A local average in the hard-core lattice gas on the square-centred square–octagon lattice with two types of bond

The infinite square-centred square–octagon lattice has sites A to E in each cell (x,y). With a bare letter meaning cell 0, the bonds of type 1 are the translates of A–C, A–E(0,−1), B–C, B–D(−1,0), C–D and C–E; those of type 2 are the translates of A–B, A–D, B–E and D–E. Each site holds n = 0 or 1 particles. The Boltzmann weight has a factor (1 − nᵢnⱼ) for each bond of type 1 and (3/2)^(nᵢnⱼ) for each bond of type 2. Bound ⟨nᵢ⟩ on site C, averaged over the lattice's symmetries, in any periodic Gibbs state.

Bounds are rounded outwards (lower ones down, upper ones up), and the gaps between them come from the printed numbers.

Averaging over lattice symmetries keeps a state Gibbs. In a Gibbs state any finite set of free sites has Boltzmann probabilities given its boundary (the Dobrushin–Lanford–Ruelle equations), but the boundary's distribution is unknown. So any quantity's average lies between its least and greatest conditional mean, and terms that average to zero by symmetry may be added to it first. The tables give these conditional means, with one boundary state for each distinct row of means, and in each ⟨X⟩ is the wanted average. Boundary states that break an exclusion, or leave the free sites no allowed state, cannot occur and are left out.

Let site 0 = C be free, with the boundary 1 = A, 2 = B, 3 = D, 4 = E. Take X = n₀.
boundary | odds 0:1 | X
0000 | 1:1 | 1/2
0001 | 1:0 | 0
X is least at 0001, so ⟨X⟩ ≥ 0. X is greatest at 0000, so ⟨X⟩ ≤ 1/2.

Let sites 0 = A and 1 = C be free, with the boundary 2 = E(0,−1), 3 = B, 4 = D, 5 = E. Take X = n₁, Y = n₂, V = (n₃ + n₄)/2 and W = n₀. By symmetry ⟨Y⟩ = ⟨V⟩ and ⟨W⟩ = ⟨Y⟩.
boundary | odds 00:01:10 | X | Y | V | W | X − (13/33)(Y − V) − (6/35)(W − Y)
0000 | 1:1:1 | 1/3 | 0 | 0 | 1/3 | 0.276
0001 | 1:0:1 | 0 | 0 | 0 | 1/2 | −0.086
0010 | 2:0:3 | 0 | 0 | 1/2 | 3/5 | 0.094
0110 | 4:0:9 | 0 | 0 | 1 | 9/13 | 0.275
1000 | 1:1:0 | 1/2 | 1 | 0 | 0 | 641/2310
1001 | 1:0:0 | 0 | 1 | 0 | 0 | −0.223
1010 | 1:0:0 | 0 | 1 | 1/2 | 0 | −0.026
1110 | 1:0:0 | 0 | 1 | 1 | 0 | 0.171
X is least at 0001, 0010 and four other rows, so ⟨X⟩ ≥ 0. X − (13/33)(Y − V) − (6/35)(W − Y) is greatest at 1000, so ⟨X⟩ ≤ 641/2310.

Let sites 0 = A, 1 = C and 2 = E be free, with the boundary 3 = E(0,−1), 4 = B, 5 = D, 6 = A(0,1). Take X = n₁, Y = (n₃ + n₆)/2, V = (n₄ + n₅)/2 and W = (n₀ + n₂)/2. By symmetry ⟨Y⟩ = ⟨V⟩ and ⟨W⟩ = ⟨Y⟩.
boundary | odds 000:001:010:100:101 | X | Y | V | W | X − (8/15)(Y − V) − (1/3)(W − Y) | X − (4/23)(Y − V) + (1/11)(W − Y)
0000 | 1:1:1:1:1 | 1/5 | 0 | 0 | 2/5 | 1/15 | 0.236
0001 | 1:0:1:1:0 | 1/3 | 1/2 | 0 | 1/6 | 0.178 | 0.216
0010 | 4:6:0:6:9 | 0 | 0 | 1/2 | 3/5 | 1/15 | 0.142
0011 | 2:0:0:3:0 | 0 | 1/2 | 1/2 | 3/10 | 1/15 | −0.018
0110 | 16:36:0:36:81 | 0 | 0 | 1 | 9/13 | 0.303 | 779/3289
0111 | 4:0:0:9:0 | 0 | 1/2 | 1 | 9/26 | 0.318 | 0.073
1001 | 1:0:1:0:0 | 1/2 | 1 | 0 | 0 | 0.300 | 0.235
1011 | 1:0:0:0:0 | 0 | 1 | 1/2 | 0 | 1/15 | −0.178
1111 | 1:0:0:0:0 | 0 | 1 | 1 | 0 | 0.333 | −0.091
X − (8/15)(Y − V) − (1/3)(W − Y) is least at 0000, 0010 and two other rows, so ⟨X⟩ ≥ 1/15. X − (4/23)(Y − V) + (1/11)(W − Y) is greatest at 0110, so ⟨X⟩ ≤ 779/3289.

Using every such identity gives a linear program for the boundary states' probabilities. Each row below adds one set of free sites, which replaces any that it contains. Gaps are relative to |⟨nᵢ⟩|, which is 0.147 at the last row's midpoint.
region added | unknowns | ⟨nᵢ⟩ ≥ | ⟨nᵢ⟩ ≤ | gap | time
each single site | 14 | 0.000 | 0.334 | 227% | 0.02 s
A, C | 12 | 0.083 | 0.210 | 86% | 0.01 s
A, B | 25 | 0.083 | 0.210 | 86% | 0.03 s
E(0,−1), A | 36 | 0.083 | 0.176 | 63% | 0.03 s
A, C, E | 33 | 0.118 | 0.176 | 39% | 0.04 s
A, B, C | 30 | 0.118 | 0.176 | 39% | 0.03 s
A, B, C, D | 23 | 0.123 | 0.176 | 36% | 0.03 s
A, B, C, D, E | 17 | 0.123 | 0.176 | 36% | 0.02 s
A, C, E, A(0,1), C(0,1), E(0,1) | 30 | 0.129 | 0.159 | 20% | 0.03 s
A, B, C, D, E, A(0,1), C(0,1) | 64 | 0.137 | 0.156 | 13% | 0.07 s

In row 10, the range is [0.044, 0.434] from one region and its own symmetries alone, [0.133, 0.158] with identities between single sites and [0.136, 0.156] with those between pairs. Using translations as the only lattice symmetry gives [0.131, 0.169]. The largest shifts, in total variation, that each neighbour alone can cause in a site's distribution sum to as much as 4×1/2 = 2.00, so Dobrushin's criterion does not apply. With the weight (3/2)^(nᵢnⱼ) changed to w^(nᵢnⱼ), row 10 gives [0.141, 0.151] at w = 8/7, [0.140, 0.152] at w = 5/4, [0.133, 0.167] at w = 2 and [0.128, 0.192] at w = 3.